A renormalized lower bound for the spin-½ Heisenberg chain with a three-spin term

Each site n ∈ ℤ has a spin Sₙ of length ½ (ħ = 1), and

H = Σₙ [Sₙ·Sₙ₊₁ + 0.5 (SˣₙSᶻₙ₊₁Sˣₙ₊₂ + SʸₙSᶻₙ₊₁Sʸₙ₊₂)].

Bound the ground-state energy per site, e, by consistent marginals that a matrix-product tensor compresses.

Bounds are rounded outwards (lower ones down, upper ones up). Gaps come from the printed numbers.

Turning every second spin by π about z makes the summand −SˣₙSˣₙ₊₁ − SʸₙSʸₙ₊₁ + SᶻₙSᶻₙ₊₁ + 0.5 (SˣₙSᶻₙ₊₁Sˣₙ₊₂ + SʸₙSᶻₙ₊₁Sʸₙ₊₂), and all below is in that frame. Take the matrix-product state with A(↑) = [[−5, 3], [−3, 0]] and A(↓) = [[5, 3], [−3, 0]]. On the entries 11, 12, 22 of a symmetric M, its transfer map M → ΣAMAᵀ is [[50, 0, 18], [0, −18, 0], [18, 0, 0]], with leading eigenvalue 25 + √949 ≈ 55.81. Contracting with the fixed point [[0.756, 0], [0, 0.244]] (shown rounded) on both sides gives ⟨SˣₙSˣₙ₊₁⟩ = 0.16557, ⟨SʸₙSʸₙ₊₁⟩ = 0.13088, ⟨SᶻₙSᶻₙ₊₁⟩ = −0.13088, ⟨SˣₙSᶻₙ₊₁Sˣₙ₊₂⟩ = 0.00000 and ⟨SʸₙSᶻₙ₊₁Sʸₙ₊₂⟩ = 0.00000, so e ≤ −0.4273. Bond dimension χ = 48 gives e ≤ −0.4459. The best product state found has −0.2523, which puts the correlation energy at about 0.1936. Gaps to −0.4459, in brackets below, are fractions of that.

Minimizing the energy over density matrices of a window whose left and right marginals agree gives e ≥ −0.520 on 3 sites (38%), −0.50001 on 4 (28%), −0.470 on 5 (12%), −0.468 on 6 (11%), −0.458 on 7 (6.3%) and −0.457 on 8 (5.7%), the last in 25 s.

Beyond six sites, keep only ω = (1⊗W⊗1)ρ(1⊗W⊗1)ᵀ, of side 4χ², where W sends the inner spins to the product of their matrices: ↑↑ → [[16, −15], [15, −9]], ↑↓ → [[−34, −15], [−15, −9]], ↓↑ → [[−34, 15], [15, −9]], ↓↓ → [[16, 15], [−15, −9]], and so on. If R and L multiply in one more spin's matrix on the right and on the left, the next length's ω′ ⪰ 0 has tr_right ω′ = (1⊗R)ω(1⊗R)ᵀ and tr_left ω′ = (L⊗1)ω(L⊗1)ᵀ. The state is also averaged over the rotation by π about z, which the six-site ρ must respect. The true state meets all these conditions whatever the tensor, so each entry below is a lower bound on e. A column ends when it stalls, closes the gap or reaches a preset length.

sites | side of ρ | the tensor above | a χ = 3 tensor with energy −0.4387 | a χ = 4 tensor with energy −0.4438
8 | 256 | −0.458 (6.3%), 0.2 s | −0.457 (5.7%), 0.4 s | −0.457 (5.7%), 5 s
12 | 4096 | −0.4554 (4.9%), 0.2 s | −0.45111 (2.7%), 1 s | −0.4507 (2.5%), 16 s
16 | 65536 | −0.4553 (4.9%), 0.4 s | −0.4497 (2.0%), 2 s | −0.4490 (1.6%), 30 s
24 | 2²⁴ | not run | −0.4490 (1.6%), 4 s | −0.4477 (0.93%), 59 s
32 | 2³² | not run | −0.4490 (1.6%), 8 s | not run

Compression leaves a gap of 0.0018 at best in this table, 6.2 times smaller than the 0.0111 of eight full sites. A random χ = 2 tensor gives −0.457 (5.7%) on 12 sites. Altogether −0.4477 ≤ e ≤ −0.4459. The lower bound comes from the table's entry for 24 sites and χ = 4, and the upper from the state with χ = 48, by separate certificates that are not printed.

uncertified mean, in the turned frame | optimum on 24 sites, χ = 4 | a trial state of large χ
SˣₙSˣₙ₊₁ | 0.1491 | 0.1483
SʸₙSʸₙ₊₁ | 0.1488 | 0.1483
SᶻₙSᶻₙ₊₁ | −0.1442 | −0.1436
SˣₙSᶻₙ₊₁Sˣₙ₊₂ | −0.0056 | −0.0057
SʸₙSᶻₙ₊₁Sʸₙ₊₂ | −0.0055 | −0.0057